Ground-state bootstrap of a soft mode with three components

On the whole of ℝ³, with ħ = 1, H = ½(p_x² + p_y² + p_z²) + V and
  V = −0.25(x² + y² + z²) + (x² + y² + z²)² − 0.5xyz.
Bound the ground energy E₀ on both sides.

Bounds, including derived ones, are rounded outwards (lower ones down, upper ones up). Widths, growth factors and percentages come from the printed numbers, and keep two significant digits.

Expanded, V = x⁴ + 2x²y² + 2x²z² + y⁴ + 2y²z² + z⁴ − 0.5xyz − 0.25x² − 0.25y² − 0.25z². The ground state is invariant under (y, z) → (−y, −z), (x, z) → (−x, −z), (y, z) → (z, y) and (x, y) → (y, x). The partial derivatives of V are
  V_x = 4x³ + 4xy² + 4xz² − 0.5yz − 0.5x
  V_y = 4x²y + 4y³ + 4yz² − 0.5xz − 0.5y
  V_z = 4x²z + 4y²z + 4z³ − 0.5xy − 0.5z
Stationarity, ⟨[H, O]⟩ = 0, gives
  O = xp_x: ⟨p_x²⟩ = 4⟨x⁴⟩ + 4⟨x²y²⟩ + 4⟨x²z²⟩ − 0.5⟨xyz⟩ − 0.5⟨x²⟩
So E₀ = ⟨ε⟩, with ε = 3x⁴ + 6x²y² + 6x²z² + 3y⁴ + 6y²z² + 3z⁴ − 1.25xyz − 0.5x² − 0.5y² − 0.5z².

Every state has ⟨O†O⟩ ≥ 0, and the ground state also has ⟨O†[H, O]⟩ ≥ 0, as O cannot lower its energy. For O = ∂_x + W, with a polynomial W, these are ⟨P⟩ ≥ 0 and ⟨N⟩ ≥ 0, where
  P = xV_x + W² − W_x, N = ½V_xx − 2WV_x + 0.5|∇W|², and likewise in the other variables.

From below:
  O = ∂_x + 1.7x − 0.1yz: P₁ = 4x⁴ + 4x²y² + 4x²z² + 0.01y²z² − 0.84xyz + 2.39x² − 1.7
  O = ∂_y + 1.7y − 0.1xz: P₂ = 4x²y² + 0.01x²z² + 4y⁴ + 4y²z² − 0.84xyz + 2.39y² − 1.7
  O = ∂_z + 1.7z − 0.1xy: P₃ = 0.01x²y² + 4x²z² + 4y²z² + 4z⁴ − 0.84xyz + 2.39z² − 1.7
  ε − 0.5P₁ − 0.5P₂ − 0.5P₃ = x⁴ + 1.995x²y² + 1.995x²z² + y⁴ + 1.995y²z² + z⁴ + 0.01xyz − 1.695x² − 1.695y² − 1.695z² + 2.55
This equals 1.82 + Σ vᵀGv, where the positive pivots of G's Gaussian elimination show that it is a sum of squares:
  v = (z², y², x², 1), G = [1, 0.9925, 0.9975, −0.8475; 0.9925, 1, 0.9975, −0.8475; 0.9975, 0.9975, 1, −0.8495; −0.8475, −0.8475, −0.8495, 0.73], pivots ≈ 1.0, 0.015, 0.0012, 0.0083
  v = (yz, x), G = [0.01, 0.005; 0.005, 0.004], pivots ≈ 0.010, 0.0015
Hence E₀ ≥ 1.82.

From above:
  O = ∂_x + 2.6x: N₄ = −20.8x⁴ − 20.8x²y² − 20.8x²z² + 2.6xyz + 8.6x² + 2y² + 2z² + 3.13
  O = ∂_y + 2.6y: N₅ = −20.8x²y² − 20.8y⁴ − 20.8y²z² + 2.6xyz + 2x² + 8.6y² + 2z² + 3.13
  O = ∂_z + 2.6z: N₆ = −20.8x²z² − 20.8y²z² − 20.8z⁴ + 2.6xyz + 2x² + 2y² + 8.6z² + 3.13
  −ε − 0.2N₄ − 0.2N₅ − 0.2N₆ = 1.16x⁴ + 2.32x²y² + 2.32x²z² + 1.16y⁴ + 2.32y²z² + 1.16z⁴ − 0.31xyz − 2.02x² − 2.02y² − 2.02z² − 1.878
This equals −2.83 + Σ vᵀGv:
  v = (y², x² + z², 1), G = [1.16, 1.08, −1.01; 1.08, 1.16, −1.03; −1.01, −1.03, 0.952], pivots ≈ 1.2, 0.15, 0.021
  v = (yz, x), G = [0.16, −0.0775; −0.0775, 0.04], pivots ≈ 0.16, 0.0025
  v = (xy, z), G = [0.16, −0.0775; −0.0775, 0.04], pivots ≈ 0.16, 0.0025
Hence E₀ ≤ 2.83.

Give weight 1 to x, y and z and weight 2 to each momentum. Both conditions, for all O up to a total weight, and stationarity, for products of two such O, form a semidefinite program in the moments. Its least and greatest ⟨H⟩ bound E₀, and its duals are checked exactly. The width between the bounds is relative to the zero-point energy, E₀ − min V ≈ 2.23.

constraints | free moments | lower | upper | width | seconds
⟨V⟩ with position moments only | 4 | −0.0206 | none | — | 0.02
weight 2, without ⟨O†[H, O]⟩ ≥ 0 | 4 | 1.83 | none | — | 0.04
weight 2 (13 operators) | 5 | 1.83 | 2.76 | 0.42 | 0.05
weight 3 (32 operators) | 11 | 2.2070 | 2.272 | 0.029 | 0.1
weight 4 (71 operators) | 20 | 2.210567 | 2.21144 | 3.9×10⁻⁴ | 0.3
weight 5 (140 operators) | 37 | 2.21058169 | 2.21058215 | 2.1×10⁻⁷ | 1

Trial states give E₀ ≤ 2.225 (Hartree product) and E₀ ≤ 2.21058172 (24 oscillator states a variable). The bootstrap's upper bound passes the first at weight 4.

With constraints left out at weight 4, each bound's distance from the opposite end of the best interval, [2.21058169, 2.21058172], grows by the factor in brackets:

restriction | lower | upper
momenta appear in no product | 2.197 (×920) | 2.73 (×610)
no product of two momenta | 2.21044 (×9.6) | 2.21145 (×1.0)
no O above weight 2 mixes three variables | 2.210563 (×1.3) | 2.2118 (×1.4)
⟨O†O⟩ only without momenta | 1.68 (×36000) | 2.253 (×49)
⟨O†O⟩ only to weight 3 | 2.2083 (×160) | 2.223 (×14)

The same constraints bound other means. The further columns are uncertified.

mean of | certified at weight 4 | a loose optimum at weight 2, without ⟨O†[H, O]⟩ ≥ 0 | Hartree product state
x² | [0.24824, 0.24868] | 0.2901 | 0.25
x²y² | [0.05738, 0.05758] | 0.084 | 0.060
x⁴ | [0.17216, 0.17257] | 0.08416 | 0.17
p_x² | [1.02402, 1.02436] | 0.86 | 1.03

The loose optimum has ⟨x⁴⟩/⟨x²⟩² = 1.00, as if |x| took a single value, while the true ratio is in [2.783, 2.801]. The covariance of x² and y² is in [−0.00447, −0.00404], so they are anticorrelated. A Gaussian with variances 0.24, 0.24 and 0.24 gives E₀ ≤ 2.2465, above the best upper bound by 1.6% of the zero-point energy.